A moment bootstrap for the Hubbard model on the honeycomb lattice at n = 1

Spin-½ electrons move on an infinite two-dimensional lattice with sites A and B in each cell. Each cell's bonds, with the far end's cell offset in brackets, are A–B, B–A(1,0), B–A(0,1). Each site has three bonds.

  H = −Σ_bonds t T_ij + Σ_sites (U/2) q_i²,

with T_ij = Σ_σ (c†_iσ c_jσ + h.c.) and q_i = n_i − 1. Here t = 1 and U = 16. There is n = 1 electron per site, and e is the ground-state energy per site. Which families of operators raise the lower bound on e most?

Bounds on e are rounded outwards (lower ones down, upper ones up), and a tiny safety margin can shift even round values. Gaps and percentages come from the rounded bounds.

For any operators O_a, the matrix ⟨O_a† O_b⟩ is positive semidefinite. The expectation values (moments) of a ground state averaged over the symmetries of H, particle–hole included, obey this. So the least energy of all symmetric moments that do, and that have the given density, is a lower bound, which a sum of squares certifies. Sites are named by position, so B10 is site B of cell (1,0). The equation of motion
  [c↑(A11), H] = −[c↑(B01) + c↑(B10) + c↑(B11)] + 16(n↓(A11) − ½) c↑(A11)
suggests which O to try.

Positive density matrices on single bonds, kept throughout, give e ≥ −1.0001. At that optimum the amplitudes g = ⟨c†_i↑ c_j↑⟩ around a site have Σg² = 3 × 0.300² ≈ 0.270, above Pauli's limit ⟨n↑⟩(1 − ⟨n↑⟩) = 0.500 × 0.500 ≈ 0.250. Operators are taken from windows: those of radius 0 to 3, counted in bonds, around the sites A00 B00 A01 hold 3, 8, 17 and 28 sites. Taking as O every c_i and c†_i in the largest window gives −0.9817. That optimum has Σg² = 3 × 0.2647² ≈ 0.210. The site is empty, spin up, spin down or doubly occupied with probabilities 0.038, 0.462, 0.462 and 0.038, for which Cauchy–Schwarz allows 0.462(√0.038 + √0.038)² ≈ 0.070, so no state has these moments. Adding b_iσ = (2n_i,−σ − 1)c_iσ gives −0.3503. With windows of radius 0, 1, 2 and 3 this bound is −0.5277, −0.3509, −0.3503 and −0.3503.

Upper bounds come from trial states. Uncorrelated sites, filled at random so as to minimize just the on-site terms, have energy 0. A Hartree–Fock state (local spins up to 0.49, hardly any net spin) gives e ≤ −0.1860. Separate strips holding 11/12 of the bonds, in matrix-product states of bond dimension 120, give e ≤ −0.2082. A gap is the distance from a lower bound to −0.2082, relative to the energy 0.2082 gained over the uncorrelated sites.

Each round now tries every remaining family and keeps the best. One-site operators fill the window of radius 3, and the others that of radius 2, which has 19 bonds. Here a pair i, j is a bond; a triple i, j, k is any three connected sites; l is two bonds from i; S is the spin. Adjoints and all spin components are included. The 4-site ρ is the density matrix of the sites A00 B00 A01 A10. A ground state also has ⟨[H, O]⟩ = 0, which is tried for number-conserving O of low degree whose equation needs no new moments. Trials above a size limit were skipped. Each entry is the rise of the rounded lower bound, in percent of the distance 0.1421 from −0.3503 to the upper bound, and 0 stands for anything under 0.05.
family | new moments at first | round 1 | round 2 | round 3 | round 4 | round 5
{n_i, n_i², S_i, c†_i c_j} | 125 | 0 | 0 | 0 | 0 | 0.4
{c_i c_i, c_i c_j} | 45 | 0 | 0 | 0 | 0 | 0.4
q_i c_j | 62 | 14.2 | 0.2 | 0.2 | 0.9 | 1.3
S_i c_j | 84 | 60.2 | kept | kept | kept | kept
c†_i c_j c_j | 62 | 1.5 | 0.1 | 0.1 | 1.5 | kept
S_i S_j | 41 | 0 | 0 | 0 | 0 | 0
q_i q_j | 15 | 0 | 0 | 0 | 0 | 0
c†_i c_j c_k | 716 | 5.4 | not tried | not tried | not tried | not tried
c_i c_j c_k | 85 | 0 | 0 | 0 | 0 | 0
S_i c_l | 186 | 8.9 | 6.1 | kept | kept | kept
4-site ρ | 105 | 41.7 | 2.9 | 0.6 | kept | kept
⟨[H, O]⟩ = 0 | 0 | 0 | 0 | 0 | 0.1 | 0
Once 4-site ρ is in, the gain from c†_i c_j c_j grows from 0.1% to 1.5%. Once 4-site ρ is in, the gain from q_i c_j grows from 0.2% to 0.9%. Most of what 4-site ρ offered in round 1 is also supplied by S_i c_j. Most of what q_i c_j offered in round 1 is also supplied by S_i c_j.

In the ladder each row adds to those above it. The last columns are some uncertified means at one optimum. Sums and limits use their unrounded values.
added | moments | largest matrix | seconds for this solve alone | lower bound | gap | q_i² | T_ij | S_i·S_j | Σg² | its Cauchy–Schwarz limit
bonds only | 7 | 4 | <0.1 | −1.0001 | 380% | 0.100 | 1.200 | −0.675 | 0.270 | 0.090
c_i | 16 | 28 | <0.1 | −0.9817 | 372% | 0.076 | 1.059 | −0.693 | 0.210 | 0.070
b_i | 37 | 56 | <0.1 | −0.3503 | 68% | 0.038 | 0.439 | −0.532 | 0.036 | 0.037
S_i c_j | 121 | 94 | 0.2 | −0.2648 | 27% | 0.033 | 0.352 | −0.395 | 0.023 | 0.032
S_i c_l | 414 | 156 | 1 | −0.2562 | 23% | 0.032 | 0.342 | −0.373 | 0.022 | 0.031
4-site ρ | 512 | 156 | 2 | −0.2554 | 23% | 0.032 | 0.340 | −0.373 | 0.022 | 0.031
c†_i c_j c_j | 658 | 194 | 3 | −0.2533 | 22% | 0.032 | 0.337 | −0.376 | 0.021 | 0.031
q_i c_j | 836 | 232 | 5 | −0.2514 | 21% | 0.031 | 0.335 | −0.378 | 0.021 | 0.030
A spin with three neighbours has Σ_j S_i·S_j ≥ −1.25. In the row 'b_i', a site holds a spin with probability 0.962, which allows −1.203, yet the sum is −1.596. The later rows respect this to 0.01.

From the bound −0.2514 after round 5, leaving out c_i costs 0.0265; b_i costs 0.0233; S_i c_j costs 0.0181; S_i c_l costs 0.0049; c†_i c_j c_j costs 0.0027; q_i c_j costs 0.0019; 4-site ρ costs 0.0018.

The gap 0.0432 of the best bound splits among the terms of H by the difference of their uncertified means:
term | coefficient per site | mean in the bound | in the best trial state | part of the gap
q_i² | 8 | 0.03133 | 0.02497 | −0.051
T_ij | −1.5 | 0.33465 | 0.27203 | 0.094

Result: −0.2514 ≤ e ≤ −0.2082, a gap of 21%. The best mean-field energy found, −0.1860, is too high by 0.0222 to 0.0654.